Local energies of the XZ chain with off-diagonal exchange in a field

Each site n ∈ ℤ has a spin ½, with Pauli matrices Xₙ, Yₙ, Zₙ, and

H = Σₙ [−ZₙZₙ₊₁ + 0.25 (ZₙXₙ₊₁ + XₙZₙ₊₁) − 2 XₙXₙ₊₁ − Xₙ].

Bound the ground-state energy per site, e, by Barta's inequality with Jastrow functions.

Bounds are rounded outwards (lower ones down, upper ones and ⟨H⟩ up), but a fraction's decimal after ≈ is rounded to the nearest. Gaps come from the printed bounds.

No off-diagonal element in the z basis is positive. The ground state is then nonnegative, so for any ψ > 0, e is an average of the local energy Hψ/ψ per site over configurations, and at least its minimum.

For ψ = 1 the local energy is −3.5 on the repeated pattern ↑, −4.5 on ↓, −2 on ↑↓, −2.5 on ↑↑↓ and −3.25 on ↑↓↓↓, and a search of all patterns finds nothing lower than −4.5.

For ψ = Πₙ u^((1/2) Zₙ), lowering Zₙ multiplies ψ by u⁻¹; lowering Zₙ and lowering Zₙ₊₁, by u⁻²; lowering Zₙ and raising Zₙ₊₁, by 1.

pattern | local energy | at u = 9/10
↑ | −1 − 2u⁻² − 0.5u⁻¹ | −4.0247
↓ | −1 − 1.5u − 2u² | −3.9700
↑↓ | −1 − 0.75u⁻¹ − 0.25u | −2.0583
↑↑↓ | −1 − (2/3)(u⁻² + u⁻¹) − (1/6)u | −2.7138
↑↑↑↓ | −1 − u⁻² − 0.625u⁻¹ − 0.125u | −3.0415

Each piece of the local energy depends on at most three consecutive spins, so a configuration is a path through overlapping words, and the lowest is a cycle. The table shows a few, including the lowest from a search of them all, the pattern ↑, so e ≥ −326/81 ≈ −4.0247.

For ψ = Πₙ u^((1/2) Zₙ) v^((1/2) ZₙZₙ₊₁), lowering Zₙ multiplies ψ by u⁻¹ v^(−Zₙ₋₁ − Zₙ₊₁); lowering Zₙ and lowering Zₙ₊₁, by u⁻² v^(−Zₙ₋₁ − Zₙ₊₂); lowering Zₙ and raising Zₙ₊₁, by v^(−Zₙ₋₁ + Zₙ₊₂).

pattern | local energy | at u = 9/10, v = 7/6
↑ | −1 − 2u⁻²v⁻² − 0.5u⁻¹v⁻² | −3.2222
↓ | −1 − 1.5uv⁻² − 2u²v⁻² | −3.1820
↑↓ | 1 − 0.75u⁻¹v² − 2v² − 0.25uv² | −3.1627
↑↑↓ | −1 − (2/3)(u⁻²v² + u⁻¹) − (1/6)uv² | −3.0652

With words of four spins, the search finds no cycle below the pattern ↑, so e ≥ −29/9 ≈ −3.2222.

A matrix-product state of bond dimension 16 gives e ≤ −3.114538. Each row below optimizes one factor for every product of z components of its type. The factors printed above were simplified, so a row of the same type can do better. A gap is the distance to −3.114538 as a fraction of |e| ≈ 3.114538.

products | factors | e ≥ | gap | some lowest patterns | ⟨H⟩ in ψ | time
one site | 1 | −3.996 | 28% | ↑, ↓ | −3.034 | 0.01 s
pairs, distance ≤ 1 | 2 | −3.186 | 2.3% | ↑, ↓, ↑↓ | −3.11414 | 0.01 s
pairs, distance ≤ 2 | 3 | −3.162 | 1.5% | ↑, ↓, ↑↓ | −3.11425 | 0.02 s
pairs, distance ≤ 3 | 4 | −3.158 | 1.4% | ↑, ↓, ↑↓ | −3.11407 | 0.01 s
pairs, distance ≤ 4 | 5 | −3.145 | 0.98% | ↑, ↓, ↑↑↓↓ | −3.11427 | 0.02 s
pairs, distance ≤ 5 | 6 | −3.143 | 0.91% | ↑, ↓, ↑↓ | −3.11425 | 0.05 s
pairs, distance ≤ 6 | 7 | −3.143 | 0.91% | ↑, ↑↑↓↓↓↓↓, ↑↓↑↓↑↓↓ | not computed | 0.2 s
degree ≤ 4, distance ≤ 4 | 15 | −3.1180 | 0.11% | ↑, ↓, ↑↑↓ | −3.11453 | 0.08 s
degree ≤ 4, distance ≤ 5 | 26 | −3.1171 | 0.082% | ↑, ↓, ↑↑↓ | −3.11451 | 0.3 s

So local energies and that state give −3.1171 ≤ e ≤ −3.114538. The lower bound comes from the optimized factors of the row “degree ≤ 4, distance ≤ 5”, by a separate certificate that is not printed. For comparison, locally translation-invariant density matrices on six spins give e ≥ −3.114625 (0.1 s), a gap of 0.000087, which is 29 times narrower than the 0.002562 of local energies. Altogether, with those density matrices, −3.114625 ≤ e ≤ −3.114538.